Stability against breakup of an exciton on a neutral donor with hole mass 1.25 and electron mass 1 in a plane

Four point charges move in a continuous plane, with H = Σ pᵢ²/2mᵢ + Σᵢ<ⱼ qᵢqⱼ/rᵢⱼ and ħ = 1. Particles 1 to 4 have charges +1, +1, −1, −1 and masses ∞, 1.25, 1, 1. E is the bottom of the spectrum, with identical particles symmetric in space. Labels such as 13 name groups of particles. Is there a bound state, and by how much?

All bounds are rounded outwards (lower ones down, upper ones up), with T and the required −V rounded up. Percentages come from the printed numbers and, except the first trial function's, are rounded down.

By the HVZ theorem the continuum starts at the lowest breakup into two fragments. A trial energy proves binding only against lower bounds on those. A fragment with no attraction counts as 0, and a pair with attraction −g/r and ν = 1/mᵢ + 1/mⱼ has −2g²/ν. Triples are bounded below by a verified local energy (Barta) or by their pairs. Upper bounds come from Gaussians or from their own breakups. Rounded outwards:
13, 14: g = 1, ν = 1, energy −2
23, 24: g = 1, ν = 1.8, energy [−1.1112, −1.1111]
123, 124: [−2.0259, −2.0144], at least 0.72% below its pair 13
134: [−2.2576, −2.2402], at least 12% below its pair 13
234: [−1.2536, −1.2426], at least 11% below its pair 23

The breakups, up to symmetry, are:
fragments | their charges | energy
13 + 24 | 0, 0 | [−3.1112, −3.1111]
134 + 2 | −1, +1 | [−2.2576, −2.2402]
123 + 4 | +1, −1 | [−2.0259, −2.0144]
234 + 1 | −1, +1 | [−1.2536, −1.2426]
12 + 34 | +2, −2 | 0
The lowest is 13 + 24.

A first trial function is exp(−Σ aᵢⱼrᵢⱼ²), with a₁₃ = a₁₄ = 0.70, a₂₃ = a₂₄ = 0.20 and the rest zero. Its kinetic energy is Σaν ≈ (2 × 0.70 × 1 + 2 × 0.20 × 1.8) ≈ 2.12. Each ⟨1/r⟩ is √(2π/Ω), where Ω is the pair's resistance in a network of conductances aᵢⱼ: Ω₁₂ = 3.214, Ω₁₃ = Ω₁₄ = 1.270, Ω₂₃ = Ω₂₄ = 3.056, Ω₃₄ = 2.222. The potential energy is 1.398 − 2 × 2.224 − 2 × 1.434 + 1.682 ≈ −4.24. The total, about −2.12, is 32% short of −3.1112.

Sums of such Gaussians, symmetrized and with every aᵢⱼ locally optimized as a random search adds terms, under a growing cap on their widths, give in ball arithmetic the upper bounds U. Margins are relative, and rounded down.
Gaussians | U | margin below −3.1112 | seconds
1 | −2.58 | −17.1% | 0.03
3 | −3.14 | 0.925% | 0.09
8 | −3.39 | 8.96% | 0.3
20 | −3.4679 | 11.4% | 1.1
60 | −3.4830 | 11.9% | 2.8
200 | −3.4843 | 11.9% | 11

U first passes −3.1112 with three Gaussians. The system is bound, by at least 0.373. A separate splitting of H into triples gives E ≥ −4.146, so the binding energy is at most 1.04.

In the last trial state (⟨1/r⟩ is rounded so as to raise the energy, and ⟨r⟩ is uncertified):
pairs | qᵢqⱼ | ⟨1/r⟩ | ⟨r⟩ | ⟨r⟩ of the pair alone
12 | +1 | 1.3784 | 1.06 | –
13, 14 | −1 | 3.0207 | 0.719 | 0.500
23, 24 | −1 | 1.8758 | 1.02 | 0.900
34 | +1 | 1.4463 | 1.10 | –
Its potential energy is thus V ≤ −6.9683, and its kinetic energy is found to be T ≤ 0.77197/m₂ + 1.4334/m₃ + 1.4334/m₄. For other masses the same state, best dilated, gives E ≤ −V²/(4T). That proves binding if it's below each breakup whose fragments don't have opposite charges, since a 1/r tail binds any that do. For example:
change | T | E ≤ | those breakups ≥ | verdict
m₂ × 0.5 | 4.1020 | −2.959 | −2.770 (13 + 24) | bound
m₂ × 0.9 | 3.5530 | −3.416 | −3.059 (13 + 24) | bound
m₂ × 1.1 | 3.4283 | −3.540 | −3.158 (13 + 24) | bound
m₂ × 2 | 3.1756 | −3.822 | −3.429 (13 + 24) | bound
m₃ × 0.5 | 4.9178 | −2.468 | −2.715 (14 + 23) | undecided
m₃ × 0.9 | 3.6437 | −3.331 | −3.047 (14 + 23) | bound
m₃ × 1.1 | 3.3541 | −3.619 | −3.312 (13 + 24) | bound
m₃ × 2 | 2.7677 | −4.386 | −5.112 (13 + 24) | undecided
m₃ and m₄ × 0.5 | 6.3512 | −1.911 | −1.715 (13 + 24) | bound
m₃ and m₄ × 0.9 | 3.8030 | −3.192 | −2.847 (13 + 24) | bound
m₃ and m₄ × 1.1 | 3.2238 | −3.765 | −3.371 (13 + 24) | bound
m₃ and m₄ × 2 | 2.0510 | −5.918 | −5.539 (13 + 24) | bound
At the original masses it's enough that −V ≥ 6.5851 > √(4 × 3.4844 × 3.1112). The repulsions add up to at most 2.825 and can only raise thresholds, so they could all be 13% stronger.